Which solvable potential comes closest to a Coulomb centre inside an attractive shell?

In the continuum in three dimensions, H = −½∇² + V(r) in atomic units, with V(r) = −1/r − 0.3e^(−(r − 3)²). With n radial nodes, bound the levels (n = 0, ℓ = 3), (n = 2, ℓ = 1), (n = 0, ℓ = 4) and (n = 0, ℓ = 6) by pointwise comparison with solvable potentials. Errors, in brackets, are relative to the binding energy.

Bounds are rounded outwards (lower ones down, upper ones up). Errors and the gap come from the printed numbers; errors marked "under" are worst cases, rounded up.

Let U be V plus the centrifugal term. If U − W ≥ c everywhere, min–max puts each level above c plus W's level, and U − W ≤ c puts it below. Each c is proved in interval arithmetic, for rounded parameters. Only some of the forms tried are listed. On each side the last is the best, leaving aside any that barely improves on a simpler one. Errors are measured from the middle of the node count's interval.

For n = 0, ℓ = 3, U = −1/r − 0.3e^(−(r − 3)²) + 6/r², and a validated node count gives −0.031371 < E < −0.031370.
- The Kratzer form, W = ½[s(s − 1)/r² − b/r], has the level ½[−b²/(2n + 2s)²]. With s = 1.98 and b = 0.617: W = 0.9702/r² − 0.3085/r and U − W ≥ −0.02399, tightest at r ≈ 3.4 and 15. Adding ½[−(0.617/3.96)²] ≈ −0.01214 gives E ≥ −0.0362 (15%).
- The Pöschl–Teller form, W = ½[α²s(s − 1)/sinh²(αr) − α²b(b + 1) sech²(αr)], has the level ½[−α²(b − s − 2n)²] if b > s + 2n. With α = 0.036, s = 1.32 and b = 6.88: W = 0.0002737152/sinh²(0.036r) − 0.0351309312 sech²(0.036r) and U − W ≥ −0.01432, tightest at r ≈ 3.4, 14 and 41. Adding ½[−(0.036·5.56)²] ≈ −0.02003 gives E ≥ −0.0344 (9.7%).
- The oscillator form, W = ½[s(s − 1)/r² + b²r²], has the level ½[b(4n + 2s + 1)]. With s = 4 and b = 0.0108: W = 6/r² + 0.00005832r² and U − W ≤ −0.07328, tightest at r ≈ 21. Adding ½[0.0108·9] ≈ 0.04860 gives E ≤ −0.0246 (22%).
- Pöschl–Teller, with α = 0.046, s = 4 and b = 9.05: W = 0.012696/sinh²(0.046r) − 0.096227745 sech²(0.046r) and U − W ≤ 0.00004, tightest at r ≈ 17 and ∞. Adding ½[−(0.046·5.05)²] ≈ −0.02698 gives E ≤ −0.0269 (14%).
- Coulomb, with s = 4 and b = 2: W = 6/r² − 1/r and U − W ≤ 0, tightest at r = ∞. Adding ½[−(2/8)²] ≈ −0.031250 gives E ≤ −0.03125 (0.38%).
- From above, the search found no gain from moving s away from 4 in the Coulomb form.
The gap is 10%. This is how far the two best curves lie from U:
r | 7.6 | 12 | 17 | 24 | 32
probability inside r | 2% | 16% | 49% | 85% | 98%
Pöschl–Teller, below | 0.01568 | 0.00059 | 0.00029 | 0.00078 | 0.00039
Coulomb, above | 2×10⁻¹⁰ | under 10⁻¹² | under 10⁻¹² | under 10⁻¹² | under 10⁻¹²

For n = 2, ℓ = 1, U = −1/r − 0.3e^(−(r − 3)²) + 1/r², and a validated node count gives −0.03556 < E < −0.03555.
- Pöschl–Teller, with α = 0.18, s = 1.76 and b = 6.16: W = 0.02166912/sinh²(0.18r) − 0.71451072 sech²(0.18r) and U − W ≥ −0.04999, tightest at r ≈ 3.0 and 16. Adding ½[−(0.18·0.4)²] ≈ −0.00259 gives E ≥ −0.0526 (48%).
- Oscillator, with s = 2 and b = 0.00361: W = 1/r² + 0.00000651605r² and U − W ≤ −0.03529, tightest at r ≈ 43. Adding ½[0.00361·13] ≈ 0.02347 gives E ≤ −0.0118 (67%).
- Pöschl–Teller, with α = 0.026, s = 2 and b = 12.6: W = 0.000676/sinh²(0.026r) − 0.05791968 sech²(0.026r) and U − W ≤ 0.00012, tightest at r ≈ 30 and ∞. Adding ½[−(0.026·6.6)²] ≈ −0.01472 gives E ≤ −0.0146 (59%).
- Coulomb, with s = 2 and b = 2: W = 1/r² − 1/r and U − W ≤ 0, tightest at r = 0 and ∞. Adding ½[−(2/8)²] ≈ −0.03125 gives E ≤ −0.0312 (12%).

For n = 0, ℓ = 4, U = −1/r − 0.3e^(−(r − 3)²) + 10/r², and a validated node count gives −0.020000497 < E < −0.020000496.
- Kratzer, with s = 4 and b = 1.35: W = 6/r² − 0.675/r and U − W ≥ −0.006602, tightest at r ≈ 25. Adding ½[−(1.35/8)²] ≈ −0.0142383 gives E ≥ −0.02085 (4.2%).
- Pöschl–Teller, with α = 0.039, s = 3.32 and b = 5.94: W = 0.0058576752/sinh²(0.039r) − 0.0313505478 sech²(0.039r) and U − W ≥ −0.014965, tightest at r ≈ 17 and 33. Adding ½[−(0.039·2.62)²] ≈ −0.005220 gives E ≥ −0.02019 (0.95%).
- Oscillator, with s = 5 and b = 0.00611: W = 10/r² + 0.00001866605r² and U − W ≤ −0.05013, tightest at r ≈ 30. Adding ½[0.00611·11] ≈ 0.03361 gives E ≤ −0.0165 (18%).
- Pöschl–Teller, with α = 0.029, s = 5 and b = 11.5: W = 0.00841/sinh²(0.029r) − 0.060446875 sech²(0.029r) and U − W ≤ 0.00003, tightest at r ≈ 28 and ∞. Adding ½[−(0.029·6.5)²] ≈ −0.01777 gives E ≤ −0.0177 (12%).
- Coulomb, with s = 5 and b = 2: W = 10/r² − 1/r and U − W ≤ 0, tightest at r = ∞. Adding ½[−(2/10)²] ≈ −0.020000000 gives E ≤ −0.02000000 (0.0025%).

For n = 0, ℓ = 6, U = −1/r − 0.3e^(−(r − 3)²) + 21/r², and a validated node count gives −0.0102040817 < E < −0.0102040816.
- Kratzer, with s = 6.44 and b = 1.71: W = 17.5168/r² − 0.855/r and U − W ≥ −0.00151, tightest at r ≈ 48. Adding ½[−(1.71/12.88)²] ≈ −0.008813 gives E ≥ −0.01033 (1.2%).
- Pöschl–Teller, with α = 0.02, s = 4.7 and b = 8.32: W = 0.003478/sinh²(0.02r) − 0.01550848 sech²(0.02r) and U − W ≥ −0.0076307, tightest at r ≈ 35 and 62. Adding ½[−(0.02·3.62)²] ≈ −0.0026209 gives E ≥ −0.010252 (0.47%).
- Oscillator, with s = 7 and b = 0.00242: W = 21/r² + 0.0000029282r² and U − W ≤ −0.02703, tightest at r ≈ 56. Adding ½[0.00242·15] ≈ 0.01815 gives E ≤ −0.0088 (14%).
- Pöschl–Teller, with α = 0.015, s = 7 and b = 16.2: W = 0.004725/sinh²(0.015r) − 0.031347 sech²(0.015r) and U − W ≤ 0.000168, tightest at r ≈ 53. Adding ½[−(0.015·9.2)²] ≈ −0.009522 gives E ≤ −0.00935 (8.4%).
- Coulomb, with s = 7 and b = 2: W = 21/r² − 1/r and U − W ≤ 0, tightest at r = ∞. Adding ½[−(2/14)²] ≈ −0.010204081633 gives E ≤ −0.01020408163 (under 7×10⁻⁷%).

By these comparisons, the step from (n = 2, ℓ = 1) up to (n = 0, ℓ = 3) is between −0.004 and 0.022, which leaves their order open.